What does it cost to align the spins of Mo⁸⁺?

Mo⁸⁺ (selenium-like molybdenum) has 34 electrons and a fixed nucleus, with H = Σᵢ(−½∇ᵢ² − 42/rᵢ) + W (continuum, nonrelativistic, atomic units), where W sums 1/rᵢⱼ over 561 pairs. Bound the lowest energy E(S) at total spin S = 0, 3, 5, 8, 10, 12, 13, 16 and 17, and compare it with the ground state's, E₀.

Bounds, including those on the percentage cost of full polarization, are rounded outwards (lower ones down, upper ones up). Gaps and percentages come from the printed numbers.

The Hartree–Fock determinant [Ar] 3d¹⁰ 4s² 4p⁴ ³P gives E₀ ≤ −3958. A multiplet of spin S or more has a component with 17 + S electrons up and 17 − S down, which fill levels separately. Without W, shell n holds n² of each at −882/n²:

S | up, by shell | down, by shell | Σ 1/(2n²) | E(S) ≥
0 | 1 + 4 + 9 + 3 | 1 + 4 + 9 + 3 | 51/16 | −5623
3 | 1 + 4 + 9 + 6 | 1 + 4 + 9 | 51/16 | −5623
5 | 1 + 4 + 9 + 8 | 1 + 4 + 7 | 113/36 | −5537
8 | 1 + 4 + 9 + 11 | 1 + 4 + 4 | 883/288 | −5409
10 | 1 + 4 + 9 + 13 | 1 + 4 + 2 | 869/288 | −5323
12 | 1 + 4 + 9 + 15 | 1 + 4 | 95/32 | −5237
13 | 1 + 4 + 9 + 16 | 1 + 3 | 23/8 | −5072
16 | 1 + 4 + 9 + 16 + 3 | 1 | 64/25 | −4516
17 | 1 + 4 + 9 + 16 + 4 | 0 | 52/25 | −3670

This already excludes S = 17 for the ground state. Smearing the 34 electrons to Gaussians of width s lowers their repulsion, and their difference from a screening charge (charges q shaped like exp(−r²/a²)) has a positive Coulomb energy. Dropping that square gives Onsager's inequality W ≥ Σᵢu(rᵢ) − D, with u(r) = maxₛ[Σq erf(r/√(a² + s²))/r − 1/(√(2π)s)] and D = ΣΣqq′/√(π(a² + a′²)). That leaves independent electrons, whose lowest levels we add up. In −½∇² − 42/r + u with no condition on the spin, (q, a) = (1.9, 0.037), (6.2, 0.11), (16.7, 0.32), (9.1, 0.84) gives D ≤ 1425.43 and, per electron, the lower bounds 1s² −728.04, 2s² −107.97, 2p⁶ −100.77, 3s² −23.58, 3p⁶ −20.66, 3d¹⁰ −15.15, 4s² −7.46, 4p⁴ −6.49, so E₀ ≥ −2640.14 − 1425.43 ≥ −4066.

Refitting the screening for each S, and taking a determinant of that spin, brackets each excitation energy:

S | determinant | E(S) ≤ | E(S) ≥ | E(S) − E₀
0 | [Ar] 3d¹⁰ 4s² 4p⁴ | −3957 | −4066 | 0 to 109
3 | [Ar] 3d¹⁰ 4s 4p³ 4d² | −3954 | −4062 | 0 to 112
5 | [Ar] 3d⁸ 4s 4p³ 4d⁴ | −3935 | −4040 | 0 to 131
8 | [Ar] 3d⁵ 4s 4p³ 4d⁵ 4f² | −3899 | −3998 | 0 to 167
10 | [Ne] 3s² 3p⁴ 3d⁵ 4s 4p³ 4d⁵ 4f⁴ | −3860 | −3955 | 3 to 206
12 | [Ne] 3s 3p³ 3d⁵ 4s 4p³ 4d⁵ 4f⁶ | −3817 | −3907 | 51 to 249
13 | 1s² 2s² 2p⁵ 3s 3p³ 3d⁵ 4s 4p³ 4d⁵ 4f⁷ | −3713 | −3798 | 160 to 353
16 | 1s² 2s 2p³ 3s 3p³ 3d⁵ 4s 4p³ 4d⁵ 4f⁷ 5s 5p² | −3373 | −3440 | 518 to 693
17 | 1s 2s 2p³ 3s 3p³ 3d⁵ 4s 4p³ 4d⁵ 4f⁷ 5s 5p³ | −2619 | −2671 | 1287 to 1447

Here are the certificates for four of these rows. For S = 8, (q, a) = (1.8, 0.036), (6.5, 0.11), (12.5, 0.31), (13, 0.87) and D ≤ 1279.44 (the unrounded sum of self-energies near 35.9, 153, 201, 77.5 and cross terms near 114, 81.4, 30.3, 279, 109, 199). For S = 10, (q, a) = (1.8, 0.036), (6.5, 0.11), (10.8, 0.3), (14.7, 0.85) and D ≤ 1239.86 (the unrounded sum of self-energies near 35.9, 153, 155, 101 and cross terms near 114, 72.6, 35.1, 248, 126, 199). For S = 13, (q, a) = (1.8, 0.037), (5.5, 0.11), (9, 0.28), (17.5, 0.81) and D ≤ 1141.60 (the unrounded sum of self-energies near 34.9, 110, 115, 151 and cross terms near 96.3, 64.7, 43.8, 186, 133, 207). For S = 17, (q, a) = (2.2, 0.063), (6.9, 0.19), (15.6, 0.54), (9.2, 1.2) and D ≤ 908.55 (the unrounded sum of self-energies near 30.6, 100, 180, 28.1 and cross terms near 85.6, 71.2, 19.0, 212, 59.0, 123). Lower bounds on the filled levels:

subshell | S = 8 | S = 10 | S = 13 | S = 17
1s | 1↑ 1↓ −735.39 | 1↑ 1↓ −737.60 | 1↑ 1↓ −747.06 | 1↑ −780.81
2s | 1↑ 1↓ −114.59 | 1↑ 1↓ −116.60 | 1↑ 1↓ −122.32 | 1↑ −137.86
2p | 3↑ 3↓ −107.55 | 3↑ 3↓ −109.61 | 3↑ 2↓ −115.96 | 3↑ −133.97
3s | 1↑ 1↓ −27.69 | 1↑ 1↓ −28.88 | 1↑ −31.20 | 1↑ −36.81
3p | 3↑ 3↓ −24.88 | 3↑ 1↓ −26.12 | 3↑ −28.59 | 3↑ −34.75
3d | 5↑ −19.74 | 5↑ −21.11 | 5↑ −23.89 | 5↑ −30.67
4s | 1↑ −8.73 | 1↑ −9.05 | 1↑ −9.61 | 1↑ −11.51
4p | 3↑ −7.70 | 3↑ −8.02 | 3↑ −8.58 | 3↑ −10.54
4d | 5↑ −5.93 | 5↑ −6.22 | 5↑ −6.77 | 5↑ −8.68
4f | 2↑ −3.93 | 4↑ −4.17 | 7↑ −4.56 | 7↑ −6.10
5s | empty | empty | empty | 1↑ −4.70
5p | empty | empty | empty | 3↑ −4.30

So E(8) ≥ −2717.96 − 1279.44 ≥ −3998, E(10) ≥ −2714.74 − 1239.86 ≥ −3955, E(13) ≥ −2656.10 − 1141.60 ≥ −3798 and E(17) ≥ −1761.82 − 908.55 ≥ −2671. As −3955 > −3958, every ground state of Mo⁸⁺ has S ≤ 9. S = 8 is not excluded: its determinant is 59 above the best one, but its gap is 99. Between neighbouring rows the bounds prove E(12) < E(13), E(13) < E(16) and E(16) < E(17).

Each gap, split by evaluating the steps in the determinant, against its exchange energy X (uncertified):

S | gap | smearing loss | dropped square | the rest | X | gap/X
0 | 109 | 47 | 59 | 3 | 116 | 0.94
3 | 108 | 47 | 59 | 2 | 116 | 0.93
5 | 105 | 45 | 57 | 3 | 114 | 0.92
8 | 99 | 43 | 54 | 2 | 112 | 0.88
10 | 95 | 41 | 52 | 2 | 111 | 0.86
12 | 90 | 38 | 50 | 2 | 111 | 0.81
13 | 85 | 36 | 47 | 2 | 108 | 0.79
16 | 67 | 28 | 37 | 2 | 102 | 0.66
17 | 52 | 18 | 32 | 2 | 91.9 | 0.57

From S = 0 to 17 the antiparallel pairs, which no Fermi hole keeps apart, go from 289 to 0, and the smearing loss from 41% to 20% of X. Full polarization costs between 32.5% and 35.6% of the total binding energy.